A moment hierarchy for spins 1 on a polyhedron of 10 triangles, 2 pentagons and 5 hexagons

All 20 sites have spin s = 1. H = Σ J Sᵢ·Sⱼ over 35 bonds:
J = 1 on the path 1–2–…–20, 1–7, 1–8, 2–4, 3–10, 3–11, 4–14, 5–14, 6–17, 7–17, 8–19, 9–19, 11–13, 12–20, 13–15, 16–18, 18–20
It has 3.5×10⁹ states and 20 site symmetries. Enclose its ground-state energy E₀.

Bounds are rounded outwards (lower ones down, upper ones up). Gaps and percentages come from the printed bounds.

Luttinger–Tisza. The matrix J has det(x − J) = (x + 2)⁵(x − 3)(x² − 3x − 2)(x² − x − 1)²(x⁴ − x³ − 5x² + 2x + 4)². Its lowest eigenvalue is −2 (5-fold), so J + μ ⪰ 0 for μ = 2. Then H + ½Σ μSᵢ² is a sum of squares, and E₀ ≥ −½Σ μ s(s+1) = −½(20×2×2) ≥ −40.000. With s² instead, unentangled states have ⟨H⟩ ≥ −20.000.

Or split H into solvable pieces and their symmetry images, and add up the minima. S(A) sums the spins on the sites A:
  0.5 S(1,7,8)² ≥ 0 [10 images]
  S₁·S₂ ≥ −1×(1 + 1) = −2; likewise S₅·S₆, S₉·S₁₀, S₁₂·S₂₀ and S₁₅·S₁₆
Subtract the squares' s(s+1) terms, 15×2 = 30. So E₀ ≥ −5×2 − 30 = −40.

Singlets on 1–7, 2–4, 3–11, 5–14, 6–17, 8–19, 9–10, 12–20, 13–15, 16–18 give E₀ ≤ −10×2 = −20.

Matrix-product states of spin 0 keeping 10, 30, 100 and 300 multiplets (30 s) certify E₀ ≤ −26.213, −27.399, −27.999 and −28.334. From below, minimize ⟨H⟩ over moments that obey ⟨O†O⟩ ≥ 0 for O in a growing span of operators, and two commutator conditions that any ground state meets. Quadratics are Sᵢ·Sⱼ, Sᵢ×Sⱼ and the symmetric traceless tensors SᵢᵃSⱼᵇ (also with i = j). Gaps are relative to the best trial energy, −28.334:
  the identity and the 20 spins, which is Luttinger–Tisza with the best μ (16 moments, <0.1 s): E₀ ≥ −40.000, gap 41%
  + quadratics on the 35 bonds (171 moments, 0.1 s): E₀ ≥ −31.018, gap 9.5%
  + quadratics on 95 pairs within distance 2 (648 moments, 0.7 s): E₀ ≥ −30.733, gap 8.5%
  + quadratics on all 190 pairs (1015 moments, 3 s): E₀ ≥ −30.390, gap 7.3%
  + ⟨[H, Sᵢ·Sⱼ×Sₖ]⟩ = 0 (1015 moments, 4 s): E₀ ≥ −30.298, gap 6.9%
  + ⟨[O†, [H, O]]⟩ ≥ 0 (1015 moments, 10 s): E₀ ≥ −29.915, gap 5.6%
  + Sᵢ(Sⱼ·Sₖ) and Sᵢ·Sⱼ×Sₖ on connected sites (3197 moments, 34 s): E₀ ≥ −29.228, gap 3.2%
So −1.4614 ≤ E₀/20 ≤ −1.4167. Entanglement gains at least −20 + 28.334 = 8.334, and the enclosure's width, 0.894, is 11% of that.

The quadratics gain 9.61 in reaching −30.390. That bound falls to −31.022 (7% of the gain lost) without Sᵢ·Sⱼ, falls to −35.547 (54% of the gain lost) without Sᵢ×Sⱼ and falls to −30.580 (2% of the gain lost) without the tensors.

Uncertified mean ⟨Sᵢ·Sⱼ⟩ in the last relaxation (trial state in brackets), for 115 of the 190 pairs:
  distance 1: −1.476 (−1.445) on 5 pairs like 1–2, −0.714 (−0.683) on 20 pairs like 1–7, −0.756 (−0.744) on 10 pairs like 3–4
  distance 2: 0.453 (0.427) on 20 pairs like 1–3, 0.203 (0.145) on 10 pairs like 1–6, 0.281 (0.295) on 20 pairs like 1–17, 0.151 (0.123) on 10 pairs like 3–13
  distance 3: −0.216 (−0.157) on 10 pairs like 1–5
  distance 4: 0.046 (0.077) on 10 pairs like 1–12
The pieces' gap of 41% arises as the trial state's unrounded correlations give 0.5 S(1,7,8)² ≈ 0.89 against 0 and S₁·S₂ ≈ −1.45 against −2.

With ⟨H⟩ at most the trial energy, quadratics and commutators certify that in any ground state ⟨Sᵢ·Sⱼ⟩, averaged over the 20 pairs like 1–7, is in [−1.117, −0.381], out of [−2, 1]. Likewise S(S+1) ≤ 12.2, so the total spin is at most 3.